Certified correlations of the spin-(½, 1) Heisenberg two-leg ladder with biquadratic exchange

Each cell n ∈ ℤ has spins aₙ and bₙ of lengths ½ and 1 (ħ = 1), and

H = Σₙ [aₙ·aₙ₊₁ + bₙ·bₙ₊₁ + 0.5 aₙ·bₙ + 0.2 (bₙ·bₙ₊₁)²].

Bound the mean of O = (bₙ·bₙ₊₁)², averaged over n, in every ground state, and then other correlations.

Bounds, including those on probabilities, are rounded outwards (lower ones down, upper ones up). Widths and probabilities come from the printed bounds.

The spectrum of O runs from 1 to 4. A matrix-product state of bond dimension χ = 48 has energy at most U = −1.5484 per cell. A ground state of H is a trial state for H + tΣₙO, so if that operator's energy is at least L(t), then t⟨O⟩ ≥ L(t) − U.

For t = 0.25, that operator is the sum of the translates of

K = 0.51 a₂·a₃ + 0.49 a₃·a₄ + 0.32 b₁·b₂ + 0.68 b₂·b₃ + 0.26 a₂·b₂ + 0.24 a₃·b₃ + 0.09 (b₁·b₂)² + 0.36 (b₂·b₃)².

The lowest sectors of K begin at −1.1214 for total spin ½, −1.1205 for 3/2 and −0.701 for 5/2. So ⟨O⟩ ≥ (−1.122 + 1.5484)/0.25 ≥ 1.705.

For t = −2, take

K = a₂·a₃ + 0.35 b₁·b₂ + 0.65 b₂·b₃ + 0.55 a₂·b₂ − 0.05 a₃·b₃ − (b₁·b₂)² − 0.8 (b₂·b₃)².

The lowest sectors of K begin at −6.246 for total spin 0, −7.5041 for 1 and −6.628 for 2. So ⟨O⟩ ≤ (−7.505 + 1.5484)/(−2) ≤ 2.979.

Averaged over translations, any state's density matrix on the consecutive sites a₁, b₁, a₂, b₂, a₃, b₃, a₄, b₄, a₅ (written a₁…a₅) has equal marginals on its first and last seven spins. Minimizing the energy over all such matrices, at round values of t picked with hindsight from the optimization below, gives:

t | L(t) | ⟨O⟩
−1 | −4.288 | ≤ 2.740
−0.5 | −2.882 | ≤ 2.668
−0.2 | −2.0897 | ≤ 2.707
0.1 | −1.3664 | ≥ 1.820
0.2 | −1.1467 | ≥ 2.008
0.5 | −0.651 | ≥ 1.794

With t optimized for each side, and shown rounded, the interval closes as follows. Each row rests on separate certificates, which are not printed. At infinite t, H drops out, which leaves a bound on O alone, such as an end of its spectrum. Widths are fractions of the operator's spectral range.

best cluster tried of each length, by L(0) | L(0) | best t (lower, upper) | ⟨O⟩ | width | time
a₁…b₂ | −2.05001 | ∞, −∞ | 1 to 4 | 100% | 0.09 s
b₁…b₃ | −1.816 | ∞, −2.7 | 1 to 2.976 | 66% | 0.1 s
b₁…a₄ | −1.637 | 0.2236, −0.596 | 1.848 to 2.768 | 31% | 0.1 s
a₁…a₄ | −1.629 | 0.212, −0.554 | 1.916 to 2.756 | 28% | 0.2 s
a₁…b₄ | −1.629 | 0.252, −0.554 | 1.947 to 2.756 | 27% | 0.7 s
a₁…a₅ | −1.599 | 0.2333, −0.37 | 2.017 to 2.657 | 21% | 3 s

Without any U, a₁…a₅ allows 1 to 3.001; with U = −1.09999 (χ = 1), 1.012 to 3.001; with U = −1.375 (χ = 2), 1.469 to 2.909; with U = −1.523 (χ = 4), 1.914 to 2.717; with U = −1.54 (χ = 8), 1.981 to 2.678.

The same method bounds other means. The last two columns, from the density matrix that gives L(0) and from the trial state, are uncertified.

operator | spectral range | proved on a₁…a₅ | width | at L(0) | trial state
aₙ·aₙ₊₁ | 1 | −0.459 to −0.328 | 13% | −0.413 | −0.395
bₙ·bₙ₊₁ | 3 | −1.475 to −1.263 | 7.1% | −1.388 | −1.329
aₙ·bₙ | 1.5 | −0.768 to −0.240 | 35% | −0.544 | −0.541
(bₙ·bₙ₊₁)² | 3 | 2.017 to 2.657 | 21% | 2.370 | 2.225
bₙ·aₙ₊₁ | 1.5 | 0.205 to 0.490 | 19% | 0.412 | 0.395
bₙ·aₙ₊₂ | 1.5 | −0.581 to −0.143 | 29% | −0.406 | −0.332
aₙ·aₙ₊₂ | 1 | 0.107 to 0.25 | 14% | 0.212 | 0.185
bₙ·bₙ₊₂ | 3 | 0.515 to 1 | 16% | 0.899 | 0.719
bₙ·aₙ₊₃ | 1.5 | 0.074 to 0.488 | 28% | 0.393 | 0.262

These averages over n have consequences. The spins aₙ and aₙ₊₁ are entangled for at least some n, as −0.328 < −0.25, the limit for separable states, and form a singlet with mean probability 57.8 to 70.9%. The spins bₙ and bₙ₊₁ are entangled for at least some n, as −1.263 < −1. The spins aₙ and bₙ add up to ½ with mean probability 49.3 to 84.6%.